Exactly solvable pieces for the spin-1/2 Heisenberg model on the staggered dimer square lattice, J = (1/3, 3/4, 1)

Spins 1/2 sit on the infinite staggered dimer square lattice. Its 2D cell has two sites (A1, A2), and A2(−1,1) is A2 shifted by (−1,1) cells. Each cell's four bonds form three symmetry classes:
class 1, J₁ = 1/3: A1–A2 (making dimers)
class 2, J₂ = 3/4: A1–A2(−1,1) (making dimers)
class 3, J₃ = 1: A1–A2(−1,0), A1–A2(0,1) (making chains)
H = Σ J Sᵢ·Sⱼ counts each bond once, with ħ = 1. Bound the ground-state energy per site, e.

Decimal bounds are rounded outwards (lower ones down, upper ones up). Gaps and percentages come from the printed numbers.

Let cₖ be the mean of ⟨S·S⟩ over class k. The classes have 1/2, 1/2 and 1 bonds per site, so e = (1/6)c₁ + (3/8)c₂ + c₃. An operator inequality on a small piece, averaged over its symmetry copies, constrains c₁, c₂ and c₃ in any state. Minimizing e under such constraints gives a lower bound. A piece's sites are numbered as listed, and a sum of spins shares its letter with its quantum number.

Single bonds allow −3/4 ≤ c₁, c₂, c₃ ≤ 1/4, so e ≥ −37/32, with the optimum c = (−3/4, −3/4, −3/4).

Stars.
(a) On the three-arm star {A1, A2, A2(−1,0), A2(0,1)}, K = S₂+S₃+S₄ and T = S₁+K give S₁·K = (1/2)T(T+1) − (1/2)K(K+1) − 3/8, with minimum −5/4 at (K, T) = (3/2, 1) (next −3/4 at (1/2, 0), then 1/4 at (1/2, 1)). Its bonds 1–2 (class 1) and 1–3, 1–4 (class 3) give c₁ + 2c₃ ≥ −5/4, which the last optimum's −9/4 violates.
(b) The three-arm star {A1, A2(−1,0), A2(0,1), A2(−1,1)} has the levels of (a). Its bonds 1–4 (class 2) and 1–2, 1–3 (class 3) give c₂ + 2c₃ ≥ −5/4, which the last optimum's −9/4 violates.
(c) On the four-arm star {A1, A2, A2(−1,0), A2(0,1), A2(−1,1)}, K = S₂+S₃+S₄+S₅ and T = S₁+K give S₁·K = (1/2)T(T+1) − (1/2)K(K+1) − 3/8, with minimum −3/2 at (K, T) = (2, 3/2) (next −1 at (1, 1/2), then 0 at (0, 1/2)). Its bonds 1–2 (class 1), 1–5 (class 2) and 1–3, 1–4 (class 3) give c₁ + c₂ + 2c₃ ≥ −3/2, which the last optimum's −3 violates.
By (a), (b) and (c), e = (1/8)(c₁ + 2c₃) + (1/3)(c₂ + 2c₃) + (1/24)(c₁ + c₂ + 2c₃) ≥ −5/32 − 5/12 − 1/16 = −61/96, now at c = (−1/4, −1/4, −1/2).

Complete multipartite pieces.
(d) On the square {A1, A1(1,0), A2, A2(0,1)} (opposite corners first), K = S₁+S₂, L = S₃+S₄ and T = K+L give K·L = (1/2)T(T+1) − (1/2)L(L+1) − (1/2)K(K+1), with minimum −2 at (K, L, T) = (1, 1, 0) (next −1 at (1, 1, 1)). Its bonds 1–3 (class 1), 2–4 (class 2) and 1–4, 2–3 (class 3) give c₁ + c₂ + 2c₃ ≥ −2, which the last optimum's −3/2 satisfies.
They gain nothing, as c = (−1/4, −1/4, −1/2) still satisfies the one inequality kept for these pieces.

Trial states give upper bounds.
Put A2 down and A1 up in every cell. Then 1 of 1, 1 of 1 and 2 of 2 bonds are antiparallel, so c = (−1/4, −1/4, −1/4) and e ≤ −37/96 < −0.3854.
On each antiparallel bond of class 2 or 3, with i up and j down, now apply exp(−2iθ SˣᵢSʸⱼ), and write s = sin θ, u = cos θ. These gates commute, and a partner of spin S shortens a site's mean spin by u^(2S). Summing 2S over a site's partners gives m = 3. With g = uᵐ⁻¹, a gated bond's ⟨S·S⟩ is multiplied by gᵢgⱼ + s(gᵢ + gⱼ), and any other's by u^(2S) for each partner that its ends don't share:
  c₁ = −(1/4)u⁶
  c₂ = −(1/4)u⁴ − (1/2)su²
  c₃ = −(1/4)u⁴ − (1/2)su²
At s = 0.33, c ≈ (−0.17690, −0.34555, −0.34555) and e ≤ −0.5046.
Or isolate the bond {A1, A2(−1,0)}, repeated in every cell. Rotation-averaged ground states make all other bonds vanish. So e ≤ (−3/4)/2 = −3/8 = −0.375.

Each row keeps the pieces above it, except in the last column. Gaps run from the exact fractions above to the −0.5046 of the gated state, relative to its magnitude.
pieces added | inequalities kept for these pieces (the strongest for each left side) | e ≥ | gap | e ≥ from these and single bonds
single bonds | 6 | −1.1563 | 129% | −1.1563
stars | 8 | −0.6355 | 26% | −0.6355
complete multipartite pieces | 1 | −0.6355 | 26% | −0.9896
The last column also rests on:
  for complete multipartite pieces, e = (5/24)c₂ + (2/3)c₃ + (1/6)(c₁ + c₂ + 2c₃) ≥ −5/32 − 1/2 − 1/3 = −95/96
Of the inequalities kept in all rows together, five aren't printed above, as no bound in the table needs them.

So −0.6355 ≤ e ≤ −0.5046. The gated state leaves slack 0.3820 in (a), 0.2134 in (b) and 0.2865 in (c). Multiplied by 1/8, 1/3 and 1/24, that is 36%, 54% and 9% of the gap of 0.1309 (99% in all, owing to rounding). With e ≤ −0.5046, the inequalities above force c₁ ≥ −0.643; c₃ ≤ −0.147.

Varying J₁ alone also uses:
  2c₃ ≥ −1, from equal weights on the two-arm star {A1, A2(−1,0), A2(0,1)}
The bound is then a broken line:
J₁ | optimal c | e ≥
0 to 1 | (−1/4, −1/4, −1/2) | −19/32 − (1/8)J₁
1 to 2 | (−3/4, −1/4, −1/4) | −11/32 − (3/8)J₁